Moment hierarchy for the transverse-field Ising antiferromagnet on a bond-depleted checkerboard lattice, J = (1, 0.5, 1, 1), h = 0.8

Spins 1/2 with Pauli matrices X, Y, Z sit on an infinite checkerboard lattice with 1/3 of its bonds removed. Its 2D cell has four sites (A, B, C1, C2), and B(0,−1) is B shifted by (0,−1) cells. Each cell's eight bonds form four symmetry classes:
class 1, J₁ = 1: A–C1, A–C2 (making three-site paths)
class 2, J₂ = 0.5: A–B, A–B(0,−1) (making chains)
class 3, J₃ = 1: A–C1(−1,0), A–C2(1,0) (making three-site paths)
class 4, J₄ = 1: B–C1, B–C2(0,1) (making three-site paths)
H = Σ J ZᵢZⱼ − h Σ Xᵢ counts each bond once, with h = 0.8. Bound the ground-state energy per site, e.

Bounds and proved ranges are rounded outwards (lower ends down, upper ends up), and a tiny safety margin can shift even round values. Gaps and percentages come from the printed numbers.

Let z₁, z₂, z₃, z₄ be the means of ⟨ZZ⟩ over each class and x(A), x(B), x(C) those of ⟨X⟩ over each letter's sites. Then e = 0.5 z₁ + 0.25 z₂ + 0.5 z₃ + 0.5 z₄ − 0.2 x(A) − 0.2 x(B) − 0.4 x(C). Squares give a first bound. Products are symmetrized, so that anticommuting strings cancel, and a string outside H is bounded by ±1.
Call A site 0 and C1, C2, B, B(0,−1), C1(−1,0), C2(1,0) sites 1 to 6, with T₁ = Z₀Z₁+Z₀Z₂, T₂ = Z₀Z₃+Z₀Z₄, T₃ = Z₀Z₅+Z₀Z₆ and T₄ = X₀. For V = −2.2 − T₃ + T₄,
  0 ≤ V² = 4.84 + 4.4 T₃ − 4.4 T₄ + T₃² − 2T₃T₄ + T₄².
On average T₃ = 2z₃, T₄ = x(A), T₃² ≤ 4, T₃T₄ = 0 and T₄² = 1, so 8.8 z₃ − 4.4 x(A) ≥ −9.84.
Call B site 0 and A, A(0,1), C1, C2(0,1) sites 1 to 4, with T₁ = Z₀Z₁+Z₀Z₂, T₂ = Z₀Z₃+Z₀Z₄ and T₃ = X₀. For V = −1.2 − 0.3 T₂ + T₃,
  0 ≤ V² = 1.44 + 0.72 T₂ − 2.4 T₃ + 0.09 T₂² − 0.6 T₂T₃ + T₃².
On average T₂ = 2z₄, T₃ = x(B), T₂² ≤ 4, T₂T₃ = 0 and T₃² = 1, so 1.44 z₄ − 2.4 x(B) ≥ −2.8.
Call C1 site 0 and A, A(1,0), B sites 1 to 3, with T₁ = Z₀Z₁, T₂ = Z₀Z₂, T₃ = Z₀Z₃ and T₄ = X₀. For V = 1.6 + T₁ + 0.2 T₂ + 0.7 T₃ − 0.8 T₄,
  0 ≤ V² = 2.56 + 3.2 T₁ + 0.64 T₂ + 2.24 T₃ − 2.56 T₄ + T₁² + 0.4 T₁T₂ + 1.4 T₁T₃ − 1.6 T₁T₄ + 0.04 T₂² + 0.28 T₂T₃ − 0.32 T₂T₄ + 0.49 T₃² − 1.12 T₃T₄ + 0.64 T₄².
On average T₁ = z₁, T₂ = z₃, T₃ = z₄, T₄ = x(C), T₁² = 1, T₁T₂ ≤ 1, T₁T₃ = z₂, T₁T₄ = 0, T₂² = 1, T₂T₃ ≤ 1, T₂T₄ = 0, T₃² = 1, T₃T₄ = 0 and T₄² = 1, so 3.2 z₁ + 1.4 z₂ + 0.64 z₃ + 2.24 z₄ − 2.56 x(C) ≥ −5.41.
Multiplying by 1/22, 1/12 and 0.15625 and adding gives e ≥ −1.52592 + R, with the remainder R = 0.03125 z₂ + 0.03 z₄. Since z₂ ≥ −1 and z₄ ≥ −1, R ≥ −0.06125. So e ≥ −1.5872.

Any state bounds e from above. These repeat a unit along the given cell vectors, perhaps with commuting or disjoint gates on top, so that interval arithmetic can evaluate them on the infinite lattice.
optimized unit | repeated by | e ≤
four unentangled spins | (1,0) (0,1) | −1.4023
four spins with 8 commuting gates exp(−iθSᶻSᶻ), one a bond, in local axes | (1,0) (0,1) | −1.4069
one 16-site cluster | (2,1) (2,−1) | −1.4066
one 16-site cluster joined by two 4-site gates | (2,1) (2,−1) | −1.4071

The matrix ⟨P†Q⟩ over any list of operators is positive semidefinite in every state. A ground state averaged over symmetries keeps its energy, so entries can be equated under translations and 2 point operations, and many vanish or coincide by spin symmetries and time reversal. Optimizing over the remaining entries, or moments, is a semidefinite program, whose dual certificate is verified in interval arithmetic. Lists are centred on A, B and C1, with 1 included, and reach is the sum of an operator's sites' distances from the centre, in bonds. For example, with A, C1, B, C1(−1,0) as sites 0 to 3, the matrix's real part includes
P \ Q | Z₀ | Z₁ | Z₂ | Z₃ | iY₀
Z₀ | 1 | z₁ | z₂ | z₃ | x(A)
Z₁ | z₁ | 1 | z₄ | ⟨Z₁Z₃⟩ | 0
Z₂ | z₂ | z₄ | 1 | ⟨Z₂Z₃⟩ | 0
Z₃ | z₃ | ⟨Z₁Z₃⟩ | ⟨Z₂Z₃⟩ | 1 | 0
iY₀ | x(A) | 0 | 0 | 0 | 1

rung | operators added (how many at each centre) | moments | e ≥ | relative gap to −1.4071 | seconds
1 | X, Y, Z to reach 1 (21+15+12); H's own bond strings to reach 1 (6+4+3) | 78 | −1.4508 | 3.1% | <0.1
2 | X, Y, Z to reach 2 (45+45+42); H's own bond strings to reach 4 (22+20+19) | 472 | −1.4359 | 2.0% | 0.1
3 | other Pauli strings on bonds to reach 2 (64+48+32) | 1208 | −1.4109 | 0.27% | 0.7
4 | X, Y, Z to reach 3 (99+87+84); H's own bond strings to reach 5 (42+40+36); other Pauli strings on bonds to reach 3 (144+128+120) | 4360 | −1.4086 | 0.11% | 21

Starting from rung 3's −1.4109, each group of operators is either dropped or extended by one shell, and the extensions' gains were used to choose rung 4:
operators | e ≥ if dropped | next reach (how many) | moments | e ≥ if extended
X, Y, Z | −1.4151 | 3 (99+87+84) | 1929 | −1.4102
H's own bond strings | −1.4125 | 5 (42+40+36) | 1637 | −1.4105
other Pauli strings on bonds | −1.4359 | 3 (144+128+120) | 3056 | −1.4089
Dropping other Pauli strings on bonds costs most, 0.025 or 658% of that rung's gap. Of the extensions that were run, that of other Pauli strings on bonds gains most, 0.002 or 53% of that rung's gap.

Rung 4 raises the −1.5872 worked out above to −1.4086, with a separate certificate that isn't printed. So −1.4086 ≤ e ≤ −1.4071. Diagonalizing 16 sites with periods (2,1) (2,−1) gives an uncertified −1.4072. Minimizing and maximizing a mean under rung 3 and e ≤ −1.4071 bounds it too.
symmetry-averaged mean | rung 4, uncertified | best trial state | proved range
z₁ | −0.908 | −0.915 | −0.940 to −0.847
z₂ | 0.697 | 0.707 | 0.563 to 0.791
z₃ | −0.911 | −0.915 | not run
z₄ | −0.715 | −0.720 | not run
x(A) | 0.276 | 0.264 | not run
x(B) | 0.669 | 0.666 | not run
x(C) | 0.316 | 0.307 | 0.249 to 0.402
ZZ on A–A(1,0) (2 steps) | 0.921 | not run | 0.837 to 0.964
ZZ on A–B(−1,0) (2 steps) | 0.704 | not run | 0.580 to 0.801
ZZ on A–B(1,0) (3 steps) | 0.699 | not run | 0.547 to 0.803
ZZ on A–C1(1,0) (3 steps) | −0.904 | not run | not run
ZZ on A–A(2,0) (4 steps) | 0.919 | not run | not run

At other values of h, rung 3 and a state with commuting gates, its repeating unit and angles chosen afresh for each row, give these bounds, beside some of the rung's uncertified means:
h | e ≥ | e ≤ | relative gap | x(A) | x(B) | x(C) | ZZ on A–A(1,0)
0.2 | −1.2601 | −1.2599 | 0.016% | 0.07 | 0.20 | 0.07 | 1.00
0.4 | −1.2901 | −1.2897 | 0.031% | 0.14 | 0.38 | 0.14 | 0.98
0.6 | −1.3402 | −1.3390 | 0.090% | 0.21 | 0.54 | 0.23 | 0.96
1 | −1.5017 | −1.4927 | 0.60% | 0.38 | 0.77 | 0.43 | 0.85
1.2 | −1.6117 | −1.5956 | 1.0% | 0.47 | 0.84 | 0.54 | 0.77
1.6 | −1.8839 | −1.8503 | 1.8% | 0.66 | 0.91 | 0.73 | 0.54